Ising chain of six spins with a mode that stretches one bond and shortens another

With Pauli matrices X, Y, Z, and no cut-off on the quanta, whose energy is the unit,
H = h + a†a + gV(a + a†), g = 1,
h = X₁ + X₂ + X₃ + X₄ + X₅ + X₆ + 0.25(Z₁Z₂ + Z₂Z₃ + Z₃Z₄ + Z₄Z₅ + Z₅Z₆),
V = −Z₂Z₃ + Z₄Z₅.
Enclose the lowest energy E.

Bounds are rounded outwards (lower ones down, upper ones up). Gaps come from the printed numbers.

h has the lowest level −6.078. With |A|² = A†A, dropping |a + gV|² leaves h − V² ≥ −8.538, where
V² = 2 − 2Z₂Z₃Z₄Z₅.
The bound ignores the commutators
C = [h, V] = 2i(Y₂Z₃ + Z₂Y₃ − Y₄Z₅ − Z₄Y₅),
D = [V, C] = −4(X₂ + X₃ + X₄ + X₅),
C†C = 16 + 8(X₂X₃ + X₄X₅) − 8(Y₂Z₃Y₄Z₅ + Y₂Z₃Z₄Y₅ + Z₂Y₃Y₄Z₅ + Z₂Y₃Z₄Y₅).

Eigenstates have ⟨[H, Va]⟩ = ⟨(C − V)a − gV²⟩ = 0. Adding cg times this and its adjoint turns the square into |a + g(1 − c)V − gcC|², and leaves h − g²[(1 + c²)V² − c(1 − c)D + c²C†C]. Its lowest level, a lower bound on E for any c, is at least −8.150 at c = 0.03, −7.930 at 0.05, −7.504 at 0.1, −7.616 at 0.15 and −8.777 at 0.2 (near the best of eleven values tried, 20 ms in all). For c = 0.1 the operator is
h − 1.01V² + 0.09D − 0.01C†C = −2.18 + X₁ + X₆ + 0.64(X₂ + X₃ + X₄ + X₅) + 0.25(Z₁Z₂ + Z₂Z₃ + Z₃Z₄ + Z₄Z₅ + Z₅Z₆) − 0.08(X₂X₃ + X₄X₅) + 0.08(Y₂Z₃Y₄Z₅ + Y₂Z₃Z₄Y₅ + Z₂Y₃Y₄Z₅ + Z₂Y₃Z₄Y₅) + 2.02Z₂Z₃Z₄Z₅.

The adiabatic bound works with the coordinate q = (a + a†)/2 instead. The zero-point energy of an oscillator of frequency κ gives a†a ≥ (1 − κ²)q² − (1 − κ)/2, and what is left can be minimized at each q. The lowest level of h + 2qV is concave in q, so it lies above its chords, and its slope is at most 4 in size. At q = 0, ±0.4, …, ±2.4 it is at least −6.079, −6.385, −7.201, −8.335, −9.645, −11.053, −12.521. With κ = 0.1 the worst piece is −4.013 − 3.52q + 0.99q² − 0.45, at q ≈ 1.778, so E ≥ −7.592. A finer and wider grid gives −7.583 at κ = 0.1, and a coherent state at q = 1.8 gives E ≤ −7.099.

Ritz gives −6.463 with 1 quantum, −6.660 with 2, −6.951 with 4, −7.168 with 8 and −7.1853588 with 16. From below, E ≥ x if every 64×64 pivot Fₙ = h + n − x − (n + 1)g²VFₙ₊₁⁻¹V is positive, where a completed square shows Fₙ ≥ n/2 for large n. With that and Ritz at 32 quanta, E is in [−7.1853601, −7.1853600] (0.2 s). Relative to the shift from h's level (≈ 1.11) the gaps are 122% (square), 29% (commutator) and 36% (adiabatic).

uncertified means | h | V² | D | C†C
lowest level at c = 0 | −5.64 | 2.90 | 14.12 | 17.55
at c = 0.1 | −5.36 | 3.13 | 12.86 | 13.95
Ritz state, with ⟨a†a⟩ ≈ 2.6 | −4.27 | 3.37 | 8.45 | 30.46

As g varies, with the lower bounds on the left:
g | square | commutator (c) | adiabatic (κ) | E | coherent state
0.25 | −6.204 | −6.125 (0.15) | −6.114 (0.93) | [−6.104, −6.103] | −6.078
0.5 | −6.603 | −6.275 (0.15) | −6.229 (0.7) | [−6.192, −6.191] | −6.078
0.75 | −7.347 | −6.572 (0.2) | −6.519 (0.3) | [−6.405, −6.404] | −6.104
1 | −8.538 | −7.504 (0.1) | −7.583 (0.1) | [−7.186, −7.185] | −7.099
1.5 | −12.600 | −11.736 (0.05) | −12.108 (0.05) | [−11.622, −11.621] | −11.607
2 | −19.051 | −18.502 (0.03) | −18.964 (0) | [−18.467, −18.466] | −18.462